Classical Heisenberg spins on the rock-salt lattice, with J₁, J₂′ and J₃

The infinite rock-salt lattice consists of the integer points (x, y, z), of type A where x + y + z is even and B where it is odd, with metric R² = x² + y² + z². Each site has a classical unit vector S in three dimensions, and H = Σ J Sᵢ·Sⱼ, counting each pair once, with couplings labelled by symmetry class.

class | R² | example | pairs per site
1 | 1 | (0,0,0) to (1,0,0), A–B | 3
2′ | 2 | (1,0,0) to (0,1,0), B–B | 3
3 | 3 | (0,0,0) to (1,1,1), A–B | 4

Bound the ground-state energy per site, E₀, for (J₁, J₂′, J₃) = (−10, 5, 7), (4, 4, 1), (8, 8, 1) and (4, −2, −1).

Upper bounds given as decimals are rounded up. Gaps come from the printed bounds.

The Luttinger–Tisza method relaxes |S| = 1 on every site to ⟨|S|²⟩ = 1 on average. The energy is then a quadratic form in Fourier modes, so E₀ ≥ min λ(k), where λ is the lowest eigenvalue of Λ = ½ Σ J e^(ik·r), summed over the separations r from one sublattice to another. Here k·r = ux + vy + wz, and the sublattices are those of (0,0,0) and (1,0,0). The nonzero upper entries are
Λ₁₂ = J₁(cos u + cos v + cos w) + 4J₃ cos u cos v cos w
Λ₂₂ = 2J₂′(cos u cos v + cos u cos w + cos v cos w)

Symmetric points of the zone, with some exact eigenvalues, are:
k₁ = (0°, 0°, 0°)
k₂ = (180°, 0°, 0°)
k₃ = (180°, 90°, 0°): −2J₂′, 0
k₄ = (90°, 90°, 90°): 0 (×2)

For (−10, 5, 7), in terms of each class's mean C = ⟨Sᵢ·Sⱼ⟩, the energy per site is E = −30C₁ + 15C₂′ + 28C₃ ≥ −73. A squared sum of the spins a, b, c, … of a cluster is never negative, and averaging it over the cluster's symmetry images constrains these means. Brackets give the classes of its pairs.
On the regular tetrahedron a (1,0,0), b (0,1,0), c (0,0,1), d (1,1,1) [all pairs in class 2′], ⟨|a + b + c + d|²⟩ = 4 + 12C₂′, so L₁ = 1 + 3C₂′ ≥ 0.
On the 5-site cluster a (0,0,0), b (1,0,0), c (0,1,0), d (0,0,1), e (1,1,1) [ab, ac, ad in class 1; bc, bd, be, cd, ce, de in 2′; ae in 3], ⟨|3a − b − c − d + 2e|²⟩ = 16 − 18C₁ − 6C₂′ + 12C₃, so L₂ = 8 − 9C₁ − 3C₂′ + 6C₃ ≥ 0. So E + 43 = (25/3)L₁ + (10/3)L₂ + 8(1 + C₃) ≥ 0.
In floating point, λ = −0.1327, −43.3275, −10, 0 at the symmetric points. The least found is −43.3275, at k₂. That is weaker than the bound so far. The eigenvector at (180°, 0°, 0°) would need |S|² = (0.87, 1.13) on the sublattices.
Lyons and Kaplan fix ⟨|S|²⟩ on each type of site, so a shift of Λ’s diagonal that sums to zero costs unit spins nothing. Adding −5 on A and 5 on B lifts the least λ to −43, at k₂.
Collinear spins at azimuth k·r + φ on the site at r (one φ for each sublattice), with k = (180°, 0°, 0°), φ = (0°, 0°), all at polar angle 90° (as whenever none is given), have C = (1/3, −1/3, −1) and E = −43. So E₀ = −43. Relative to the size of the upper bound, the gaps were 70% (bonds) and 0 (squares).

For (4, 4, 1), E = 12C₁ + 12C₂′ + 4C₃ ≥ −28.
On the sites of L₂, ⟨|2a + b + c + d + e|²⟩ = 8 + 12C₁ + 12C₂′ + 4C₃, so L₃ = 2 + 3C₁ + 3C₂′ + C₃ ≥ 0. So E + 8 = 4L₃ ≥ 0.
Here λ = −8, −8, −8, 0 at the symmetric points. The least found is −8, at k₁, k₂ and k₃.
Collinear spins with k = (180°, 0°, 0°), φ = (0°, 0°) have C = (1/3, −1/3, −1) and E = −4. Coplanar spins with k = (180°, 0°, 0°), φ = (0°, 180°) and polar angles (180°, 60°) have C = (−1/2, 0, −1/2) and E = −8. So E₀ = −8. The gaps were 250% (bonds) and 0 (squares).

For (8, 8, 1), E = 24C₁ + 24C₂′ + 4C₃ ≥ −52.
On the sites of L₂, ⟨|3a + 2b + 2c + 2d + e|²⟩ = 22 + 36C₁ + 36C₂′ + 6C₃, so L₄ = 11 + 18C₁ + 18C₂′ + 3C₃ ≥ 0. So E + 44/3 = (4/3)L₄ ≥ 0.
Here λ = −12.8782, −16.9443, −16, 0 at the symmetric points. The least found is −16.9443, at k₂. That is weaker than the bound so far. The eigenvector at (180°, 0°, 0°) would need |S|² = (0.11, 1.89) on the sublattices.
Adding −8/3 on A and 8/3 on B lifts the least λ to −44/3, at k₁ and k₂.
Collinear spins with k = (180°, 0°, 0°), φ = (0°, 180°) have C = (−1/3, −1/3, 1) and E = −12. Coplanar spins with k = (0°, 180°, 0°), φ = (0°, 180°) and polar angles (17.7°, 114.1°) have C = (−0.48151, −0.11102, −0.11147) and E ≤ −14.6666. So −44/3 ≤ E₀ ≤ −14.6666. The gaps were 255% (bonds) and 0.00045% (squares, at the level of rounding).

For (4, −2, −1), E = 12C₁ − 6C₂′ − 4C₃ ≥ −22.
On (0,0,0), (1,0,0), (1,1,1) [ab in 1; bc in 2′; ac in 3], ⟨|2a + 3b − c|²⟩ = 14 + 12C₁ − 6C₂′ − 4C₃, so L₅ = 7 + 6C₁ − 3C₂′ − 2C₃ ≥ 0. So E + 14 = 2L₅ ≥ 0.
Here λ = −16, −6.2462, 0, 0 at the symmetric points. The least found is −16, at k₁. That is weaker than the bound so far. The eigenvector at (0°, 0°, 0°) would need |S|² = (2/5, 8/5) on the sublattices.
Adding −6 on A and 6 on B lifts the least λ to −14, at k₁.
Collinear spins with k = (0°, 0°, 0°), φ = (0°, 180°) have C = (−1, 1, −1) and E = −14. So E₀ = −14. The gaps were 57% (bonds) and 0 (squares).